Bottom of the lowest band, from local energies, in a tetragonal lattice with space group P4/mmm

A particle in the infinite continuum has H = −∇² + V, where

V = 0.1 C₁ − 0.2 C₂
C₁ = cos x + cos y
C₂ = cos x cos y cos z

The coordinates are the phases bᵢ·r of the cell's reciprocal basis, so ∇² = ∂x² + ∂y² + 1.5∂z², with energies in units of ħ²b₁²/2m. Reciprocal vectors G = (h, j, l) have integer entries, and |G|² = h² + j² + 1.5l². Bound the least energy E₀, which is measured from V's mean.

Bounds are rounded outwards (lower ones down, upper ones up). Percentages come from the printed numbers.

Term by term, V ≥ v = −(0.1×2 + 0.2×1) = −0.4. To improve on E₀ ≥ −0.4, write H = (∇ + ∇S)†·(∇ + ∇S) + ε, with S real and periodic. Here ε = V + ∇²S − |∇S|² is the local energy of exp(−S). The first term is nonnegative and annihilates exp(−S), so min ε ≤ E₀ ≤ max ε (Barta).

Build S from C₁ and C₂. Each symmetrized wave C below has −∇²C = tC, so its coefficient in ∇Cᵢ·∇Cⱼ is that in CᵢCⱼ times (tᵢ + tⱼ − t)/2.

wave | t | size at most
C₁ | 1 | 2
C₂ | 3.5 | 1
C₃ = cos x cos y | 2 | 1
C₄ = cos x cos z + cos y cos z | 2.5 | 2
C₅ = cos 2x + cos 2y | 4 | 2
C₆ = cos 2z | 6 | 1
C₇ = cos 2x cos y cos z + cos x cos 2y cos z | 6.5 | 2
C₈ = cos 2x cos 2y | 8 | 1
C₉ = cos 2x cos 2z + cos 2y cos 2z | 10 | 2
C₁₀ = cos 2x cos 2y cos 2z | 14 | 1

C₁² = 1 + 2 C₃ + (1/2) C₅, so |∇C₁|² = 1 − (1/2) C₅
C₁C₂ = (1/2) C₄ + (1/2) C₇, so ∇C₁·∇C₂ = (1/2) C₄ − (1/2) C₇
C₂² = 1/8 + (1/8) C₅ + (1/8) C₆ + (1/8) C₈ + (1/8) C₉ + (1/8) C₁₀, so |∇C₂|² = 7/16 + (3/16) C₅ + (1/16) C₆ − (1/16) C₈ − (3/16) C₉ − (7/16) C₁₀

For S = s₁C₁ + s₂C₂, ε has mean −s₁² − 0.4375 s₂², and its terms include C₁ times 0.1 − s₁ and C₂ times −0.2 − 3.5 s₂.

The coefficients 0.1 and −2/35 would make ∇²S cancel V. Tuned for a term-by-term estimate, S = 0.1 C₁ − 0.057 C₂ gives
ε = −0.0114214375 − 0.0005 C₂ + 0.0057 C₄ + 0.0043908125 C₅ − 0.0002030625 C₆ − 0.0057 C₇ + 0.0002030625 C₈ + 0.0006091875 C₉ + 0.0014214375 C₁₀.
The waves add up to at most 0.03513 in size, so E₀ ≥ −0.0466.

At (0, π/2, π), ε ≈ −0.0246, and subdivision proves −0.0255 ≤ ε ≤ 0.001 everywhere.

Since min ε is concave in S, it can be maximized numerically, and then proved by subdivision. The listed waves join S in order of their terms' sizes in the last ε above. The shortfall is measured from the upper end of −0.01141007 ≤ E₀ ≤ −0.01141006, which Ritz's method and a Schur complement give in 790 fully symmetric functions (the ground state is positive, so it has that symmetry).

waves in S | rounded coefficients of C₁, C₂ | E₀ ≥ | relative shortfall | time
C₁ and C₂ | 0.100, −0.058 | −0.0253 | 122% | 0.1 s
+ C₄, C₇ | 0.097, −0.059 | −0.0199 | 74% | 0.3 s
+ C₅, C₉, C₁₀ | 0.100, −0.057 | −0.0126 | 10% | 0.5 s
+ C₃, C₆, C₈ | 0.100, −0.057 | −0.01221 | 7.0% | 0.97 s
+ 10 more from the previous row's ε | 0.100, −0.057 | −0.011461 | 0.45% | 0.8 s
+ 20 more from the previous row's ε | 0.100, −0.057 | −0.0114127 | 0.023% | 1.5 s

Second-order perturbation theory gives −0.1²×1/1 − 0.2²×(1/8)/3.5 ≈ −0.0114286, which is provably too low, by about 0.16% of |E₀|.

Scale V by λ, and compare the first row's bound and relative shortfall with those of the Schur complement on the 6 functions of least t, which lowers λV among the rest to a floor proved afresh for each λ. Barta's bounds use the unrounded coefficients.

λ | E₀ at most | floor of λV | rounded coefficients in S | Barta | Schur
1 | −0.01141006 | −0.4 | 0.100, −0.058 | −0.0253 (122%) | −0.0114116 (0.013%)
4 | −0.1790 | −1.6 | 0.34, −0.21 | −0.376 (110%) | −0.1808 (1.0%)
16 | −2.39 | −6.4 | 0.51, −0.74 | −3.12 (31%) | −3.37 (41%)

Barta's bound is the higher only at λ = 16.